Weighted clusters for the SU(3) Heisenberg model on an eight-coordinated tetragonal net, J = (1, 0.3, 1)

SU(3) spins, each with three colours, sit on an infinite eight-coordinated tetragonal net. Its 3D cell has four sites (A1 to A4), and A4(1,0,1) is A4 shifted by (1,0,1) cells. Each cell's 16 bonds form three symmetry classes:
class 1, J₁ = 1: A1–A4(1,0,1), A1–A4(0,−1,1), A2–A3, A2–A3(1,−1,0) (making chains)
class 2, J₂ = 0.3: A1–A2, A1–A2(1,0,0), A1–A2(0,−1,0), A1–A2(1,−1,0), A3–A4, A3–A4(−1,0,0), A3–A4(0,1,0), A3–A4(−1,1,0) (making sheets)
class 3, J₃ = 1: A1–A1(1,1,0), A2–A2(1,−1,0), A3–A3(1,−1,0), A4–A4(1,1,0) (making chains)
H = Σ J Pᵢⱼ counts each bond once. Pᵢⱼ swaps two sites' colours. Bound the ground-state energy per site, e.

Bounds are rounded outwards (lower ones down, upper ones up). Unless stated otherwise, gaps and percentages come from the printed numbers.

Let p₁, p₂, p₃ be the means of ⟨P⟩ over each class. Then e = p₁ + 0.6 p₂ + p₃. The contents of Young diagrams with at most three rows show 2p₁ + 2p₃ ≥ −2 on a four-arm star (A1, A1(1,1,0), A1(−1,−1,0), A4(1,0,1), A4(0,−1,1)) and 2p₁ + 4p₂ + 2p₃ ≥ −2 on an eight-arm star. Multiplying by 0.35 and 0.15 and summing gives e ≥ −1.0000.

Any state bounds e from above. These repeat a unit along the given cell vectors, perhaps with commuting or disjoint gates on top, so that interval arithmetic can evaluate them on the infinite lattice.
optimized unit | repeated by | e ≤
twelve unentangled spins | (1,0,0) (0,3,0) (0,0,1) | 10⁻⁶
two 6-site clusters | (1,0,0) (0,3,0) (0,1,1) | −0.5221
two 6-site clusters joined by two 3-site gates | (1,0,0) (0,3,0) (0,1,1) | −0.5284

For Anderson's cluster bound, spread one cell's total couplings, 4 for p₁, 2.4 for p₂ and 4 for p₃, over the matching terms in a cluster, to make an operator W. Averaged over its symmetry copies, ⟨W⟩ = 4e in the ground state, so e ≥ λ/4 for its lowest eigenvalue λ. The weights can be tuned, and other terms added with weights that cancel over equivalent places, since neither changes that average. These are five of 38 clusters tried with tuned weights, each the best trade-off of bound and simplicity in its size range, except IV, picked as a weaker contrast:
I, a class-2 bond with four of its 13 neighbours: A1, A2, A2(1,−1,0), A3(1,−1,0), A3, A1(−1,1,0)
II, A1 with six of its eight neighbours and one further site: A1, A4(1,0,1), A4(0,−1,1), A3(1,−1,1), A1(1,1,0), A1(−1,−1,0), A2, A2(1,−1,0)
III, A1 with six of its eight neighbours and two further sites: A1, A4(1,0,1), A4(0,−1,1), A1(1,1,0), A1(−1,−1,0), A2(1,0,0), A2(0,−1,0), A4(2,1,1), A4(−1,−2,1)
IV, a class-3 bond with five of its twelve neighbours and two further sites: A1, A1(1,1,0), A4(1,0,1), A2, A2(2,0,0), A2(1,1,0), A2(1,−1,0), A1(1,0,0), A1(0,1,0)
V, A1 with its eight neighbours and two further sites: A1, A4(1,0,1), A4(0,−1,1), A1(1,1,0), A1(−1,−1,0), A2(1,0,0), A2(0,−1,0), A2, A2(1,−1,0), A4(2,1,1), A4(−1,−2,1)

The table has certified lower bounds on e, with the number of free weights in brackets. The gap is from a row's best bound to the best trial state's energy, relative to 1.3951, that state's depth below the infinite-temperature energy 13/15.
cluster | sites | bonds by class | equal weights | tuned weights | added pair terms | added three-site terms | gap | seconds
I | 6 | 3+3+2 | −1.2993 | −1.1923 (5) | −1.1451 (7) | −1.1187 (14) | 42% | 0.2
II | 8 | 4+4+4 | −1.3017 | −0.9342 (4) | none free | −0.9328 (7) | 29% | 0.4
III | 9 | 6+4+5 | −1.2072 | −0.9084 (5) | −0.8930 (8) | −0.8755 (22) | 25% | 2
IV | 9 | 2+8+3 | −2.0708 | −1.8282 (2) | −1.8282 (4) | −1.8282 (6) | 93% | 0.6
V | 11 | 6+6+6 | −1.1819 | −0.8391 (7) | −0.8247 (10) | not run | 21% | 8
On V, tuned weights close 52% of the gap from −1.1819 and added pair terms 2.2%. The 8 sites of II beat the 9 of IV by 0.8954.

Number the sites of V from 1 to 11. Each row's terms share its weight evenly.
for | terms | equal weight | mean in a ground state of that W | tuned weight
p₁ | 1–2, 1–3 | 4/3 | −0.035 | 3.187
p₁ | 2–4, 3–5 | 4/3 | −0.715 | 0.144
p₁ | 4–10, 5–11 | 4/3 | −0.846 | 0.669
p₂ | 1–6, 1–7 | 0.8 | −0.351 | 1.154
p₂ | 1–8, 1–9 | 0.8 | −0.346 | 1.134
p₂ | 4–6, 5–7 | 0.8 | −0.244 | 0.112
p₃ | 1–4, 1–5 | 4/3 | 0.001 | 3.135
p₃ | 2–3 | 2/3 | −0.140 | 0.092
p₃ | 2–10, 3–11 | 4/3 | −0.816 | 0.75
p₃ | 8–9 | 2/3 | −1.000 | 0.023
Equal weights let p₃ be −1.000 on 8–9 but 0.001 on the equivalent 1–4. Tuning gives these two terms the weights 0.023 and 1.6, and both means become −0.411 in a mixture of the tuned W's lowest states. For the Young diagrams [5,3,3], [6,3,2], [4,4,3], [7,3,1], [7,2,2], W's lowest levels are −3.3566, −3.3555, −3.3493, −3.3398, −3.3212, and no other sector goes below the least of them. With these rounded weights, interval Cholesky factorization proves W ≥ −3.3566, so e ≥ −0.8392. The table's −0.8391 comes from a separate certificate, with the weights tuned to seven decimals.

That optimum still tells apart operators that the lattice makes equivalent. Added terms equalize the sets (a), (b) and (c) in turn.
set | added terms | mean just before its turn | weight
(a) | P on 2–7, 3–6 | 0.346 | 0.19
(a) | P on 6–10, 7–11 | −0.185 | −0.19
(b) | P on 2–11, 3–10 | −0.027 | 0.13
(b) | P on 4–5 | −0.302 | −0.13
(c) | P on 1–10, 1–11 | 0.899 | 0.27
(c) | P on 2–5, 3–4 | 0.883 | −0.27
The ten earlier weights are now 3.11, 0.26, 0.63, 1.25, 1.11, 0.04, 2.85, 0.28, 0.85, 0.02. With this rounding, W ≥ −3.3000, so e ≥ −0.8250, a gain of 0.0142. With unrounded weights, the three steps bring 75.5%, 20.9% and 3.6% of the gain. The table's −0.8247 comes from a separate certificate, with the weights tuned to seven decimals.

The best lower bound is the table's entry for V with added pair terms, whose certificate isn't printed. So −0.8247 ≤ e ≤ −0.5284, which is 0.5284 to 0.8247 below the unentangled state's 0.
uncertified mean | optimum of cluster V | best trial state | difference × coefficient in e
p₁ | −0.4506 | −0.4957 | −0.0451
p₂ | 0.0079 | 0.3333 | 0.1952
p₃ | −0.3788 | −0.2328 | 0.1460
The last column adds up to 0.2961, which differs from cluster V's gap of 0.2963 owing to rounding.

Retuning cluster III, without added terms, at other values of J₃ gives these bounds, beside its uncertified means:
J₃ | e ≥ | p₁ | p₂ | p₃
0.25 | −0.7578 | −0.61 | −0.25 | 0.002
0.5 | −0.7785 | −0.60 | −0.18 | −0.14
0.75 | −0.8275 | −0.54 | −0.17 | −0.25
1.25 | −1.0290 | −0.27 | −0.11 | −0.56
1.5 | −1.1800 | −0.16 | −0.09 | −0.64
2 | −1.5184 | −0.05 | −0.10 | −0.70
Used as a trial state at another J₃, the original ground state has energy e + (p₃)(J₃ − 1), which can't be below that row's bound. Since e ≤ −0.5284, J₃ = 2 gives p₃ ≥ (−1.5184 + 0.5284)/1 ≥ −0.990 and J₃ = 0.25 gives p₃ ≤ (−0.7578 + 0.5284)/(−0.75) ≤ 0.306.